Five electrons with spin and two valleys in a two-dimensional parabolic dot

N = 5 electrons with spin and two valleys have H = Σ½(pᵢ² + rᵢ²) + ΣV(rᵢⱼ) on ℝ², in oscillator units, with V = 0.25/r for each of ten pair distances r. E is the ground-state energy.

Bounds are rounded outwards (lower ones down, upper ones up), and the constants in the Onsager bound in the safe direction. Gaps come from the printed numbers.

Filling shells gives 4 × 1 + 1 × 2 = 6 for V = 0, of which 5 is internal. Keeping fractions x of the internal kinetic energy and y of the trap leaves 5√(xy).

Tangent: convexity in r² gives 1/r ≥ 3/(2 × 1.7) − r²/(2 × 1.7³). Over 10 pairs that uses 5 × 0.25/1.7³ = 0.25443 of the trap, so E ≥ 1 + 5√0.74557 + 3.75/1.7, at least 7.52.

Pairs: give them 0.7 of the kinetic energy and 0.81 of the trap, as 1.4p²/5 + 0.81r²/10 + 0.25/r each. Its levels are certified to be at least 0.5669 if even and 0.7580 if odd, and the Young diagram [4,1] allows the most even pairs, (10 + 5)/2 = 7.5. So E ≥ 1 + 5√(0.3 × 0.19) + 7.5 × 0.5669 + 2.5 × 0.7580 ≥ 8.34. Giving them everything, as Hall and Post do, yields 8.39, which is better.

Onsager: centre a countercharge 5 on the centre of mass, ρ = 0, with surface density ∝ √(2.5² − ρ²). In the plane its potential is at least 3.75π(1 − ρ²/12.5)/2.5, and its self-energy is 7.5π/2.5. Spreading each electron on a sphere of radius 2.5/√15 costs at most √15/2.5. As field energy is positive, ΣV + 0.18850 × ½Σρᵢ² ≥ 0.25 × (14.137 − 7.746) up to rounding, so E ≥ 1 + 5√0.81150 + 1.597, at least 7.10.

From above, average the C(8, 1) determinants of least quanta at internal frequency Ω. By relative quanta q, with 1/r in units of √(πΩ/2):
q | pairs | ⟨1/r⟩ | product
0 | 15/2 | 1 | 7.500
1 | 5/2 | 1/2 | 1.250
The sum is 8.750, so the energy is 1 + 2.5(Ω + 1/Ω) + 2.742√Ω, and Ω = 0.79 gives E ≤ 8.58.

Relative to the shift 8.58 − 6, the gaps are 41% for the tangent, 7.4% for pairs and 57% for Onsager, so 8.39 ≤ E ≤ 8.58.

For other N:
N | free | tangent point | tangent bound | radius | Onsager | Ω | upper
2 | 2 | 1.5 | 2.17 | 3.1 | 2.04 | 0.86 | 2.31
4 | 4 | 1.55 | 5.01 | 2.3 | 4.64 | 0.76 | 5.76
6 | 8 | 1.8 | 10.15 | 2.55 | 9.70 | 0.79 | 11.59
10 | 16 | 2 | 21.87 | 2.7 | 21.57 | 0.75 | 25.42